Extended Bose–Hubbard model on the chain at fixed chemical potential: moment bootstrap

Each site of the infinite chain holds any number of bosons, n = b†b. A site has 2 neighbours.
H = −Σ_⟨ij⟩ (b_i†b_j + h.c.) + (1/3) Σ_⟨ij⟩ n_i n_j + Σ n_i(n_i − 1) − 2 Σ n_i.
Bound e, the lowest energy per site over all particle numbers.

Bounds and proved ranges are rounded outwards (lower ends down, upper ends up). Gaps come from the rounded bounds.

For a first lower bound, dropping (b_i − b_j)†(b_i − b_j) ≥ 0 and n_i n_j ≥ 0 from every bond leaves n(n − 1) − 4n on each site. For n = 0, 1, 2, … this convex function starts 0, −4, −6, −6, −4, so e ≥ −6.

Trial states give the upper bounds −3.5418 from a mean-field product with ⟨n⟩ = 1.70 and |⟨b⟩| = 1.24; −3.6773 from a product of clusters of 4 sites; −3.7228, −3.7531, −3.7567 and −3.7570 from matrix-product states of bond dimension 2, 4, 8 and 12.

The bootstrap works with the moments of a large periodic lattice's ground state, which stays a ground state when averaged over the space group, complex conjugation and the global phase. Let 1 be a neighbour of site 0, and average over the choices. Then
e = −2⟨n⟩ + ⟨b†²b²⟩ − 2⟨b₀†b₁⟩ + (1/3)⟨n₀n₁⟩.
Minimizing this under constraints that the ground state obeys gives a lower bound. For any operators O, the matrix ⟨O†O′⟩ is positive (positivity), and ⟨[H, O]⟩ = 0 (stationarity). As no O can lower the energy, the matrix G(O, O′) = ½⟨O†[H, O′] + O′†[H, O]⟩ is positive too (stability). For example,
G(b, b) = 2⟨n⟩ − 2⟨b†²b²⟩ + 2⟨b₀†b₁⟩ − (2/3)⟨n₀n₁⟩
G(b†, b†) = −2 + (8/3)⟨n⟩ + 2⟨b†²b²⟩ − 2⟨b₀†b₁⟩ + (2/3)⟨n₀n₁⟩
G(n, n) = 2⟨b₀†b₁⟩
G(b², b²) = 2⟨b†²b²⟩ − 4⟨b†³b³⟩ + 4⟨b₀†²b₀b₁⟩ − (4/3)⟨b₀†²b₁†b₀²b₁⟩
G(b†b², b†b²) = −4⟨b†³b³⟩ − 2⟨b†⁴b⁴⟩ + 4⟨b₀†²b₀b₁⟩ − (2/3)⟨b₀†²b₁†b₀²b₁⟩ + 2⟨b₀†³b₀²b₁⟩ − (2/3)⟨b₀†³b₁†b₀³b₁⟩
G(b†², b†²) = −4 + (56/3)⟨n⟩ + 22⟨b†²b²⟩ + 4⟨b†³b³⟩ − 8⟨b₀†b₁⟩ + (16/3)⟨n₀n₁⟩ − 4⟨b₀†²b₀b₁⟩ + (4/3)⟨b₀†²b₁†b₀²b₁⟩
G(b, b†b²) = −2⟨b†³b³⟩ + 2⟨b₀†²b₀b₁⟩ − (2/3)⟨b₀†²b₁†b₀²b₁⟩

The first rung is positivity for the operators 1, b₀², b₀³, and b, b† and n on site 0 and its 2 neighbours. Later rungs add stationarity and stability, which grow with the moments in use, and these groups of operators with their adjoints (not counting any that the first rung has):
hops (16 operators): b_i†b_j, n_j on bonds with an end within two steps
far (24 operators): b within seven steps
two-step (6 operators): b_i†b_k for two-step paths that contain site 0
cubics (70 operators): b_i, n_i b_i, n_i b_j, b_i†b_j² on the hops' bonds
pairs (25 operators): b_i², b_i b_j there
quartics (37 operators): b_i†²b_i², b_i†²b_i b_j, n_i n_j there
integers: ⟨O†(n₀ − m)(n₀ − m − 1)O′⟩ is positive, for m = 0…3 and O of degree 2 or less
Each dual certificate is checked in interval arithmetic. Its residual is controlled by a priori bounds ⟨b†ᵏbᵏ⟩ ≤ 3.0, 6.0, 11, 16, … for k = 1, 2, …, which follow from G(bᵏ, bᵏ) ≥ 0.

Each row keeps the earlier constraints. Where there was a choice, the first column shows the gap that each candidate would leave, and the best was taken. Gaps to −3.7570 are relative to the size of the best trial state's hopping energy, which is 3.23.
gap if added | added | moments | largest matrix | e ≥ | gap | seconds (other candidates excluded)
– | first rung | 7 | 4 | −4.6876 | 29% | 0.02
– | stationarity and stability | 13 | 4 | −4.6876 | 29% | 0.02
hops 4.1%, far 29%, two-step 17%, cubics 12%, pairs 29%, quartics 28%, integers 28% | hops | 83 | 20 | −3.8890 | 4.1% | 0.05
far 4.1%, two-step 3.3%, cubics 2.2%, pairs 2.9%, quartics 1.8%, integers 4.1% | quartics | 228 | 57 | −3.8156 | 1.8% | 0.2
far 1.8%, two-step 1.6%, cubics 1.3%, pairs 1.8%, integers 1.7% | cubics | 843 | 57 | −3.7989 | 1.3% | 2
far 1.3%, two-step 1.2%, pairs 1.3%, integers 1.3% | two-step | 908 | 63 | −3.7968 | 1.2% | 2
far 1.2%, pairs 1.2%, integers 1.2% | far | 1073 | 63 | −3.7943 | 1.2% | 4
pairs 1.2%, integers 1.1% | integers | 1131 | 63 | −3.7941 | 1.1% | 3
– | pairs | 1223 | 63 | −3.7939 | 1.1% | 4
The last rung has 93 stationarity equations. Its gap is 2.2% without stability, 1.8% without hops, 1.6% without cubics, 1.5% without quartics, 1.3% without two-step, 1.2% without far, 1.2% without stationarity, 1.2% without integers and still 1.1% without pairs.

Some optimal moments of the first and last rungs follow. They are uncertified, and quantities at an optimum use their unrounded values. Extremizing a moment on the last rung, with the energy held below the best trial state's, proves a range for it. A dash marks a first-rung moment that isn't in e, or a range that wasn't calculated.
moment | first rung | last rung | proved range
⟨n⟩ | 1.87 | 1.74 | 1.64 to 1.83
⟨b†²b²⟩ | 1.64 | 2.01 | 1.76 to 2.28
⟨b₀†b₁⟩ | 1.87 | 1.62 | 1.52 to 1.70
⟨n₀n₁⟩ | 3.516 | 2.753 | –
⟨b†³b³⟩ | – | 1.416 | –
At the last optimum, G(b, b†b²)² ≤ G(b, b) G(b†b², b†b²) reads 0.247² ≤ 0.864 × 2.89. The density is strictly between 1 and 2, which excludes a Mott insulator of integer filling. In all, −3.7939 ≤ e ≤ −3.7570. Fitted to the last rung's moments, the operator A ≈ b₀ + 0.24n₀b₀ − 0.74 Σ_j b_j + 0.078n₀ Σ_j b_j − 0.036 Σ_j n_j b_j has ⟨A†A⟩ = 0.0084 before rounding, against 1.7 for its first term alone, so its square is a nearly tight constraint.

With stationarity, stability, hops, quartics and cubics added, at other chemical potentials:
coefficient of Σ n | e ≥ | trial state's e | ⟨n⟩
−1 | −2.254 | −2.215 | 1.23 to 1.46
−3/2 | −2.978 | −2.938 | 1.43 to 1.65
−5/2 | −4.717 | −4.672 | 1.82 to 2.04
−3 | −5.731 | −5.684 | 2.01 to 2.23